Proving Temple's hypothesis for ¹Σg⁺, ³Σu⁺ and ¹Σu⁺ in BHe₂⁷⁺ (line, R = 0.8 bohr)

Two electrons move in the continuum around fixed nuclei: He(1), B and He(2) lie on a line in that order, with spacing R, where R = 0.8. In atomic units Ĥ = h₁ + h₂ + 1/r₁₂, with h = −∇²/2 − 2/r_He(1) − 5/r_B − 2/r_He(2). Energies omit the nuclear repulsion, 2·10/0.8 + 4/1.6 = 27.5. The point group is D∞h, of whose rotations about the z axis only multiples of 45° are used to sort the states. In each of the sectors ¹Σg⁺ (totally symmetric), ³Σu⁺ (transforming like z) and ¹Σu⁺, the levels are E₀ ≤ E₁ ≤ …, with each multiplet counted once. How much repulsion must a bound on E₁ keep for Temple's inequality to bound E₀?

Bounds are rounded outwards (lower ones and ρ down, upper ones up). Gaps and widths come from the printed numbers, and the gaps are rounded up.

For a normalized ψ of K symmetrized correlated Gaussians, λ = ⟨Ĥ⟩ is an upper bound and r = (Ĥ − λ)ψ is the residual. If λ < ρ ≤ E₁, then (Ĥ − E₀)(Ĥ − ρ) ≥ 0, which gives Temple's E₀ ≥ λ − ‖r‖²/(ρ − λ). Even with half its kinetic energy, h is certified to stay above −32. So with T the electrons' kinetic energy and any s > 0, Ĥ + c ≥ (T + s)/2 for c = 64 + s/2. Dividing the product by Ĥ + c discounts the residual's short wavelengths, and gives the weighted bound E₀ ≥ λ − μ(ρ + c)/(ρ − λ) for a certified μ ≥ 2⟨r|(T + s)⁻¹|r⟩. Both norms are rounded up far enough to cover the rounding of λ.

The states of h below −2.01 are counted by the eigenvalues above 1 of its Birman–Schwinger kernel. Expanding that in 1950 Sturmians, with a bound on the rest, shows that eigenvalue number 31 is at most 0.953, so there are only 30: 6×σg + 4×σu + 4×πu + 2×πg + 2×δg + δu + φu. Gaussian orbitals |i⟩ approximate those, and σu + 3×σg + 2×πu + πg + δg more, marked °, allow for correlation. Bounds on their residuals prove h ≥ Σ eᵢ|i⟩⟨i| − 2.01(1 − P), where P projects on all 42. These are the main ones used below, with their radius about the centre of charge, their mean inverse distance from each kind of centre (which shows where they sit) and their e:

orbital | √⟨r²⟩ | ⟨1/r_He(1)⟩ | ⟨1/r_B⟩ | e
1σg | 0.348 | 1.26 | 4.99 | −17.521
1σu | 0.838 | 1.70 | 1.48 | −9.006
2σg | 0.980 | 1.55 | 1.64 | −7.767
3σg | 1.2 | 1.04 | 1.05 | −5.016
2σu | 1.7 | 0.82 | 0.87 | −4.085
4σg | 2.0 | 0.68 | 0.82 | −3.621
3σu | 1.8 | 0.79 | 0.70 | −2.870
4σu | 2.9 | 0.48 | 0.51 | −2.334
6σg | 3.3 | 0.41 | 0.49 | −2.134
5σu° | 1.3 | 1.81 | 2.05 | −0.922
8σg° | 1.5 | 1.28 | 3.44 | 0.195
9σg° | 0.74 | 2.10 | 3.19 | 4.761

Without repulsion a configuration has its bare energy, the sum of its e. A state with an electron outside P is only known to lie above −17.521 − 2.01 = −19.531, a ceiling on every bound from these orbitals. Bazley's projection restores part of the repulsion: by Cauchy–Schwarz, 1/r₁₂ is at least the operator that is (Q r₁₂ Q)⁻¹ on a set Q of configurations and 0 elsewhere, so that replacement lowers every level. A bound is set either by an eigenvalue of the matrix inside Q or by something left outside. Q starts from the lowest two configurations. Each later step adds the lowest one outside if that holds the bound down, and otherwise the one that gains most at that step. The first few give a certificate: with their bare energies D on a diagonal and a rounded matrix M ≥ Q r₁₂ Q, completing squares in D + M⁻¹ − x leaves as many negative ones as there are eigenvalues below x. That is done with the exact M⁻¹ and shown rounded, without terms under 0.0005, and rounding M and x can leave it a little below the table's row for the same configurations. The conclusions use each table's last row, and not these short certificates. Each table also shows how far below λ the two bounds on E₀ fall with that ρ, rounded up.

¹Σg⁺ has 9·10/2 (σg⊗σg) + 5·6/2 (σu⊗σu) + 6·7/2 (πu⊗πu) + 3·4/2 (πg⊗πg) + 3·4/2 (δg⊗δg) + 1·2/2 (δu⊗δu) + 1·2/2 (φu⊗φu) = 95 configurations. With K = 128 (8.9 s), λ = −32.0803971, ‖r‖² = 2.93, s = 20, c = 74 and μ = 4.35×10⁻⁶.

added to Q | its bare energy | ρ set by | ρ | ρ − λ | Temple gap | weighted gap
nothing |  | 1σg 2σg | −25.288 | 6.7923971 | 0.432 | 0.0000312
(1σg)² | −17.521 − 17.521 = −35.042 | 1σg 2σg | −25.288 | 6.7923971 | 0.432 | 0.0000312
1σg 2σg | −17.521 − 7.767 = −25.288 | Q's matrix | −24.173 | 7.9073971 | 0.371 | 0.0000275
1σg 4σg | −17.521 − 3.621 = −21.142 | Q's matrix | −24.132 | 7.9483971 | 0.369 | 0.0000273
1σg 8σg° | −17.521 + 0.195 = −17.326 | Q's matrix | −24.095 | 7.9853971 | 0.367 | 0.0000272
1σg 6σg | −17.521 − 2.134 = −19.655 | Q's matrix | −24.058 | 8.0223971 | 0.366 | 0.0000271
1σg 9σg° | −17.521 + 4.761 = −12.760 | Q's matrix | −24.018 | 8.0623971 | 0.364 | 0.0000270
all 95 |  | Q's matrix | −23.931 | 8.1493971 | 0.360 | 0.0000268

Dropping the repulsion already gives ρ > λ. For the first three, with x = −24.134:

rows of M | rows of M⁻¹, to four decimals | diagonal of D + M⁻¹ − x
0.440  −0.143  −0.052 | 2.4136  0.3908  0.1176 | −8.4944
−0.143  0.957  −0.245 | 0.3908  1.1442  0.1598 | −0.0098
−0.052  −0.245  1.882 | 0.1176  0.1598  0.5554 | 3.5474

The quadratic form is about −8.494(v₁ − 0.046v₂ − 0.014v₃)² + 3.549(v₃ + 0.047v₂)² + 0.0005v₂². Outside Q nothing is below 1σg 3σg at −22.537, so E₁ ≥ −24.134, against the table's −24.132.

³Σu⁺ has 9·5 (σg⊗σu) + 6·3 (πu⊗πg) + 3·1 (δg⊗δu) = 66 configurations. With K = 256 (34 s), λ = −25.2484597, ‖r‖² = 1.62, s = 20, c = 74 and μ = 2.37×10⁻⁶.

added to Q | its bare energy | ρ set by | ρ | ρ − λ | Temple gap | weighted gap
nothing |  | 1σg 2σu | −21.606 | 3.6424597 | 0.445 | 0.0000341
1σg 1σu | −17.521 − 9.006 = −26.527 | 1σg 2σu | −21.606 | 3.6424597 | 0.445 | 0.0000341
1σg 2σu | −17.521 − 4.085 = −21.606 | Q's matrix | −20.961 | 4.2874597 | 0.378 | 0.0000294
1σg 4σu | −17.521 − 2.334 = −19.855 | Q's matrix | −20.936 | 4.3124597 | 0.376 | 0.0000292
1σg 5σu° | −17.521 − 0.922 = −18.443 | Q's matrix | −20.913 | 4.3354597 | 0.374 | 0.0000291
1σg 3σu | −17.521 − 2.870 = −20.391 | Q's matrix | −20.907 | 4.3414597 | 0.374 | 0.0000290
1σu 4σg | −9.006 − 3.621 = −12.627 | Q's matrix | −20.904 | 4.3444597 | 0.373 | 0.0000290
all 66 |  | Q's matrix | −20.891 | 4.3574597 | 0.372 | 0.0000289

Dropping the repulsion already gives ρ > λ. For the first three, with x = −20.937:

rows of M | rows of M⁻¹, to four decimals | diagonal of D + M⁻¹ − x
0.889  −0.205  −0.074 | 1.1675  0.1644  0.0570 | −4.4225
−0.205  1.609  −0.441 | 0.1644  0.6728  0.1108 | 0.0038
−0.074  −0.441  2.788 | 0.0570  0.1108  0.3777 | 1.4597

The quadratic form is about −4.422(v₁ − 0.037v₂ − 0.013v₃)² + 1.460(v₃ + 0.077v₂)² + 0.0012v₂². Outside Q nothing is below 1σg 3σu at −20.391, so E₁ ≥ −20.937, against the table's −20.936.

¹Σu⁺ has 9·5 (σg⊗σu) + 6·3 (πu⊗πg) + 3·1 (δg⊗δu) = 66 configurations. With K = 256 (33 s), λ = −25.0318388, ‖r‖² = 1.88, s = 20, c = 74 and μ = 3.00×10⁻⁶.

added to Q | its bare energy | ρ set by | ρ | ρ − λ | Temple gap | weighted gap
nothing |  | 1σg 2σu | −21.606 | 3.4258388 | 0.549 | 0.0000459
1σg 1σu | −17.521 − 9.006 = −26.527 | 1σg 2σu | −21.606 | 3.4258388 | 0.549 | 0.0000459
1σg 2σu | −17.521 − 4.085 = −21.606 | Q's matrix | −20.939 | 4.0928388 | 0.460 | 0.0000389
1σg 4σu | −17.521 − 2.334 = −19.855 | Q's matrix | −20.909 | 4.1228388 | 0.456 | 0.0000387
1σg 5σu° | −17.521 − 0.922 = −18.443 | Q's matrix | −20.872 | 4.1598388 | 0.452 | 0.0000384
1σg 3σu | −17.521 − 2.870 = −20.391 | Q's matrix | −20.864 | 4.1678388 | 0.452 | 0.0000383
1σu 4σg | −9.006 − 3.621 = −12.627 | Q's matrix | −20.862 | 4.1698388 | 0.451 | 0.0000383
all 66 |  | Q's matrix | −20.847 | 4.1848388 | 0.450 | 0.0000382

Dropping the repulsion already gives ρ > λ. For the first three, with x = −20.91:

rows of M | rows of M⁻¹, to four decimals | diagonal of D + M⁻¹ − x
0.804  −0.242  −0.094 | 1.3205  0.2236  0.0808 | −4.2965
−0.242  1.592  −0.450 | 0.2236  0.6961  0.1201 | 0.0001
−0.094  −0.450  2.783 | 0.0808  0.1201  0.3815 | 1.4365

The quadratic form is about −4.296(v₁ − 0.052v₂ − 0.019v₃)² + 1.438(v₃ + 0.086v₂)² + 0.0010v₂². Outside Q nothing is below 1σg 3σu at −20.391, so E₁ ≥ −20.91, against the table's −20.909.

Below, E₀ is enclosed by λ and the smallest gap. Separate Ritz calculations bound E₁ from above. The width of E₀'s enclosure is given relative to the ionization energy (the ion's ground energy, from a separate trial function, less this level's upper bound: −17.519 + 32.080 = 14.561 for ¹Σg⁺, −17.519 + 25.248 = 7.729 for ³Σu⁺, −17.519 + 25.031 = 7.512 for ¹Σu⁺).

sector | leading configurations of E₀ → E₁ (uncertified) | E₀ | width | E₁ | E₁ − E₀
¹Σg⁺ | (1σg)² (98%) → 1σg 2σg (97%) | [−32.0804239, −32.0803971] | 0.00018% | [−23.931, −23.841] | [8.149, 8.240]
³Σu⁺ | 1σg 1σu (over 99%) → 1σg 2σu (97%) | [−25.2484886, −25.2484597] | 0.00037% | [−20.891, −20.846] | [4.357, 4.403]
¹Σu⁺ | 1σg 1σu (98%) → 1σg 2σu (94%) | [−25.0318770, −25.0318388] | 0.00051% | [−20.847, −20.767] | [4.184, 4.265]

The second Ritz value of ψ's Gaussians, −23.776 in ¹Σg⁺, −20.828 in ³Σu⁺ and −20.755 in ¹Σu⁺, is above E₁ and would be a false ρ. The lowest triplet is ³Σu⁺, as the same methods give ³Σg⁺ ≥ −24.167, ³Πu ≥ −23.225, ³Πg ≥ −21.038 and at least −20.602 in every other sector.